30 spin-polarized electrons on Haldane's sphere at 2l = 48 with V₁ repulsion

N = 30 spin-polarized electrons share the 49 orbitals of one Landau level on a sphere, a finite shell with l = 24. That is one flux quantum above the value 2l = (5/3) N − 3 of the Read–Rezayi ν = 3/5 state. With n_m the number of pairs of angular momentum 2l − m (m odd), and Haldane's pseudopotentials V_m as coefficients,
H = n₁.
Bound the ground-state energy E.

Bounds are rounded outwards (lower ones down, upper ones up), and the certificate's constant down. Gaps come from the printed numbers.

The 24 numbers n_m ≥ 0 sum to 435. Spread evenly over the pair states they give 35.14, the mean energy of all 1.9×10¹³ states. The occupations 0111110000011111111110000000111111111100000111110 of the L_z orbitals give E ≤ 27.61. An unrestricted determinant (1 s) gives E ≤ 26.22. Gaps to the best upper bound are given as shares of the 8.92 gained below that mean.

Minimizing ⟨H⟩ over mean n_m, under conditions that every state obeys, bounds E from below. The rank-k density multipole has the square G_k = 30 + 2 Σ R_k(m) n_m ≥ 0, where the 6j symbol in R_k(m) = 49(−1)^m{24 24 48−m; 24 24 k} makes it a polynomial in x = (48 − m)(49 − m)/1200 − 1: R₁ = x, R₂ = (1200 x² + x − 400)/799. The 19 holes form h_m = n_m − (11/49) w_m ≥ 0 pairs in a channel of w_m states, so n₁ ≥ 1045/49, n₃ ≥ 143/7, n₅ ≥ 957/49 and so on.
The G_k with k ≤ 5 leave the bound at the trivial 0.
With G₁, …, G₆ alone, the minimum 4.00 has n₁ ≈ 4.0098, n₃ ≈ 101.03, n₁₁ ≈ 73.25, n₁₃ ≈ 93.72, n₂₅ ≈ 16.96, n₂₇ ≈ 119.76 and n₄₇ ≈ 26.27, where R₆ ≈ −0.317, −0.239, −0.125, −0.295, 0.291, 0.141, 0.965 and G₁ = G₂ = G₃ = G₄ = G₅ = G₆ = 0. Dually, with rounded multipliers, every V_m ≥ 0.1041 + 0.3615 R₁ + 0.5510 R₂ + 0.6636 R₃ + 0.5906 R₄ + 0.4030 R₅ + 0.1839 R₆, and Σ R_k n_m ≥ −15, so E ≥ 435·0.1041 − 15·2.7536 ≥ 3.97.
With G₁, …, G₈ alone, the minimum 11.37 has n₁ ≈ 11.37, n₃ ≈ 81.93, n₉ ≈ 66.54, n₁₁ ≈ 62.17, n₁₉ ≈ 51.22, n₂₁ ≈ 69.50, n₃₁ ≈ 23.30, n₃₃ ≈ 55.30 and n₄₇ ≈ 13.67, where R₈ ≈ −0.457, 0.236, −0.260, 0.001, −0.190, −0.287, 0.225, −0.006, 0.940 and G₁ = G₂ = G₃ = G₄ = G₅ = G₆ = G₇ = G₈ = 0. Dually, again with rounded multipliers, every V_m ≥ 0.1418 + 0.4080 R₁ + 0.6059 R₂ + 0.6931 R₃ + 0.6496 R₄ + 0.5039 R₅ + 0.3128 R₆ + 0.1438 R₇ + 0.0389 R₈, so E ≥ 435·0.1418 − 15·3.3560 ≥ 11.34.
Each row gives the bound, and the multipole that its minimum violates most, both from unrounded n_m.
conditions | E ≥ | gap | worst multipole | time
G_k, k ≤ 5 | 0.00 | 294% | G₆ = −191 | 6 ms
G_k, k ≤ 6 | 4.00 | 249% | G₇ = −172 | 9 ms
G_k, k ≤ 8 | 11.37 | 166% | G₁₉ = −48 | 10 ms
G_k, k ≤ 10 | 11.37 | 166% | G₁₉ = −48 | 20 ms
G_k, k ≤ 12 | 11.47 | 165% | G₁₉ = −77 | 30 ms
G_k, k ≤ 16 | 12.58 | 153% | G₁₇ = −101 | 90 ms
G_k, k ≤ 20 | 15.06 | 125% | G₂₁ = −27 | 0.3 s
G_k, k ≤ 28 | 15.28 | 123% | G₂₉ = −21 | 0.3 s
G_k, k ≤ 48 | 15.29 | 123% | all ≥ 0 | 0.9 s
all G_k, holes | 21.32 | 55% | all ≥ 0 | 9 s

A rounded certificate for the full linear program subtracts
h₁
from H, leaving the constant 21.32653 and pair energies ≥ 0.00000. So E ≥ 0 + 21.32653 ≥ 21.32. The best trial state's excess of 4.90 over that sits, by unrounded values, in h₁ (100%).

For cubic O, O†O + OO† has no three-body part, so it constrains the n_m too. Its positivity for O = a†a†a† (T1: 67 blocks up to 8×8, 0.3 s) leaves the bound as it is. Adding O = a†a†a (T2: 71 blocks up to 24×24, 1 s) gives 21.36 (gap 54%). In all, 21.36 ≤ E ≤ 26.22, with the lower bound from the run with T2, whose own certificate isn't printed.

The mean n_m for m ≤ 19 at each optimum, and the structure factor from all the unrounded n_m (uncertified):
m | x | spread evenly | linear program | + T1, T2 | best trial
1 | 0.88 | 35.14 | 21.33 | 21.36 | 26.21
3 | 0.73 | 33.66 | 45.26 | 47.34 | 37.46
5 | 0.58 | 32.18 | 36.04 | 31.84 | 36.57
7 | 0.44 | 30.70 | 18.63 | 24.36 | 28.78
9 | 0.30 | 29.22 | 35.50 | 27.59 | 25.90
11 | 0.17 | 27.74 | 23.08 | 32.64 | 27.29
13 | 0.05 | 26.26 | 38.19 | 28.99 | 28.84
15 | −0.07 | 24.78 | 18.79 | 25.74 | 27.81
17 | −0.17 | 23.30 | 37.10 | 21.54 | 24.54
19 | −0.28 | 21.82 | 13.24 | 20.23 | 21.02
G_k/30 for k = 1, …, 12, linear program: 0, 0, 0, 0, 0.49, 0.21, 0, 2.34, 0.65, 0.62, 1.38, 0.
+ T1, T2: 0.00, 0.02, 0.06, 0.11, 0.18, 0.29, 0.52, 1.24, 1.40, 0.90, 0.64, 0.49.
Best trial: 0.03, 0.08, 0.14, 0.22, 0.29, 0.40, 0.66, 1.19, 0.56, 0.53, 0.53, 0.52.

Adding ⟨H⟩ ≤ 26.22 and extremizing each quantity proves that every ground state has 30.50 ≤ ⟨n₃⟩ ≤ 48.57, 3.87 ≤ ⟨G₈⟩ ≤ 66.28 and G₁ ≤ 27.2. As L(L + 1) = 600 G₁, its angular momentum is L ≤ 127, out of a possible 285.